Bounds on the spin states of a linear bridge between formally t₂g¹ and t₂g⁵ ions

The cluster has eight orbitals and 10 electrons, with model parameters in eV:
- ion A: orbitals xz, yz and xy at ε = 2.5, with xy raised by 0.5; U = 3, J = 0.5
- ligand L: orbitals x and y at ε = 0; no interaction
- ion B: orbitals xz, yz and xy at ε = −5, with xy raised by 0.5; U = 3, J = 0.5
Each atom has Σ εᵢnᵢ + U Σ nᵢ↑nᵢ↓, plus Kanamori's (U − 5J/2)nᵢnⱼ − 2J Sᵢ·Sⱼ + J(c†ᵢ↑c†ᵢ↓cⱼ↓cⱼ↑ + h.c.) for each pair of its orbitals. The hopping −t Σσ (c†ᵢσ cⱼσ + h.c.) has t = 0.5 for A(xz)–L(x), A(yz)–L(y), B(xz)–L(x) and B(yz)–L(y).

E(S) is this finite model's lowest energy with total spin S, measured from −2 eV, the rounded minimum without hopping. Which spin is lowest, and how much of the Hilbert space does a proof need?

Bounds are rounded outwards (lower ones down, upper ones up, after a tiny safety margin that can shift even round values). Unless stated otherwise, differences and percentages come from the printed numbers, and those marked ≤ are rounded up.

Write n(s) for an atom with n electrons and spin s. The atomic multiplets used below are
- A: 1(1/2) at 2.5; 2(1) at 6.5; 2(0) at 7.5, 8 and 9.5; 3(1/2) at 13.793
- L: 0 for any filling
- B: 4(1) at −8; 4(0) at −7; 5(1/2) at −4.5

Sort the states of spin S into classes by the multiplet on each atom. If a state's parts have lengths xₖ, then ⟨H⟩ ≥ Σ fₖxₖ² − 2Σ τₖₗxₖxₗ, where fₖ is class k's atomic energy and τₖₗ, for l < k, is the norm of the hopping between two classes. So this comparison matrix's lowest eigenvalue bounds E(S) from below. H also conserves the parity of the electron count in each of {A(xz), L(x), B(xz)}, {A(yz), L(y), B(yz)}, A(xy) and B(xy), so each parity sector can have its own matrix, and E(S) is at least the least of their bounds. Numerically a lowest state lies in (even, odd, even, odd) for S = 0 and (odd, even, even, odd) for S = 1. There the matrix has 64 classes for S = 0 and 78 classes for S = 1, of which the table lists the main ones.

class | A L B | f | τ to earlier rows, S = 0 | τ to earlier rows, S = 1 | x² at the bound, S = 0 | true weight
1 | 1(1/2) 4(0) 5(1/2) | 0 | – | – | 0.941 | 0.942
2 | 2(1) 4(0) 4(1) | 0.5 | – | – | 0.018 | 0.018
3 | 2(0) 4(0) 4(1) | 1.5 | no such state | – | – | –
4 | 2(1) 4(0) 4(0) | 1.5 | no such state | – | – | –
5 | 2(0) 4(0) 4(1) | 2 | no such state | – | – | –
6 | 2(0) 4(0) 4(0) | 2.5 | – | no such state | 0.0004 | 0.0004
7 | 2(0) 4(0) 4(0) | 3 | – | no such state | 0.00009 | 0.00007
8 | 2(1) 3(1/2) 5(1/2) | 4 | 0.612 to 1, 0.500 to 2 | 0.612 to 1, 0.500 to 2, 0.500 to 4 | 0.026 | 0.026
9 | 2(0) 3(1/2) 5(1/2) | 5 | 0.500 to 1, 0.500 to 6 | 0.500 to 1, 0.500 to 3 | 0.010 | 0.009
10 | 2(0) 3(1/2) 5(1/2) | 5.5 | 0.289 to 1, 0.500 to 7 | 0.289 to 1, 0.500 to 5 | 0.003 | 0.003
11 | 2(0) 3(1/2) 5(1/2) | 7 | 0.204 to 1 | 0.204 to 1 | 0.0008 | 0.0008
12 | 3(1/2) 3(1/2) 4(1) | 7.793 | 0.653 to 2 | 0.653 to 2, 0.653 to 3, 0.754 to 5 | 0.0002 | 0.0001
13 | 3(1/2) 2(0) 5(1/2) | 11.293 | 0.693 to 8, 0.462 to 9, 0.462 to 10, 0.0396 to 11, 0.612 to 12 | 0.693 to 8, 0.462 to 9, 0.462 to 10, 0.0396 to 11, 0.612 to 12 | 0.0003 | 0.0002
14 | 3(1/2) 2(1) 5(1/2) | 11.293 | 0.231 to 8, 0.566 to 9, 0.462 to 10, 0.0396 to 11, 0.354 to 12 | 0.462 to 8, 0.566 to 9, 0.462 to 10, 0.0396 to 11, 0.707 to 12 | 0.0001 | 0.0001
the rest | … | … | … | … | 0.0001 | 0.00007

With their entries unrounded, the whole matrices' lowest eigenvalues are at least −0.17536 and −0.18313. Next, keep all states below a cut in f. Alone they give an upper bound. Keeping their coupling to the rest, whose own block is replaced by floors from its comparison matrix, gives a lower bound. For S = 0 the cuts keep 9, 27, 95, 291 and 482 of 1176 states. The last row is a verified diagonalization, and the others took 25 s in all.

method | E(0) | E(1)
classes by charge alone | ≥ −0.3469 | ≥ −0.3428
classes by multiplet | ≥ −0.1774 | ≥ −0.1854
classes by multiplet and parity | ≥ −0.1754 | ≥ −0.1832
cut at 1 eV | [−0.176, 0.001] | [−0.184, 0.001]
cut at 3 eV | [−0.176, 0.001] | [−0.184, 0.001]
cut at 6 eV | [−0.1749, −0.1632] | [−0.1773, −0.1621]
cut at 10 eV | [−0.1739, −0.1698] | [−0.1725, −0.1684]
cut at 16 eV | [−0.1733, −0.1732] | [−0.1719, −0.1718]
all states | [−0.17328, −0.17327] | [−0.17187, −0.17186]

For S = 0 the multiplet bound in the sector shown misses the last row's upper end by 0.00209 eV, or 1.2% of |E(0)|, which measures the gain from hopping. Making the true state's couplings between classes all negative accounts for 11% of the unrounded slack; that part is interference around loops of classes. The ground state is a singlet, as the same diagonalization puts the spins not shown at or above 0.364 eV, and the triplet is 1.40 to 1.42 meV higher. Given its upper bound, the rows down to the cut at 10 eV already exclude the other spin shown. Comparing the bounds by multiplet and parity with each other would wrongly favour S = 1.

With every hopping scaled, the bound by multiplet and parity and a Lanczos vector give these brackets.

factor | E(0) | E(1) | width/|E(0)|
0.25 | [−0.01035, −0.01034] | [−0.01038, −0.01033] | ≤0.10%
0.5 | [−0.04194, −0.04181] | [−0.04233, −0.04171] | 0.31%
1.5 | [−0.416, −0.403] | [−0.464, −0.399] | 3.2%
2 | [−0.771, −0.732] | [−0.938, −0.723] | 5.3%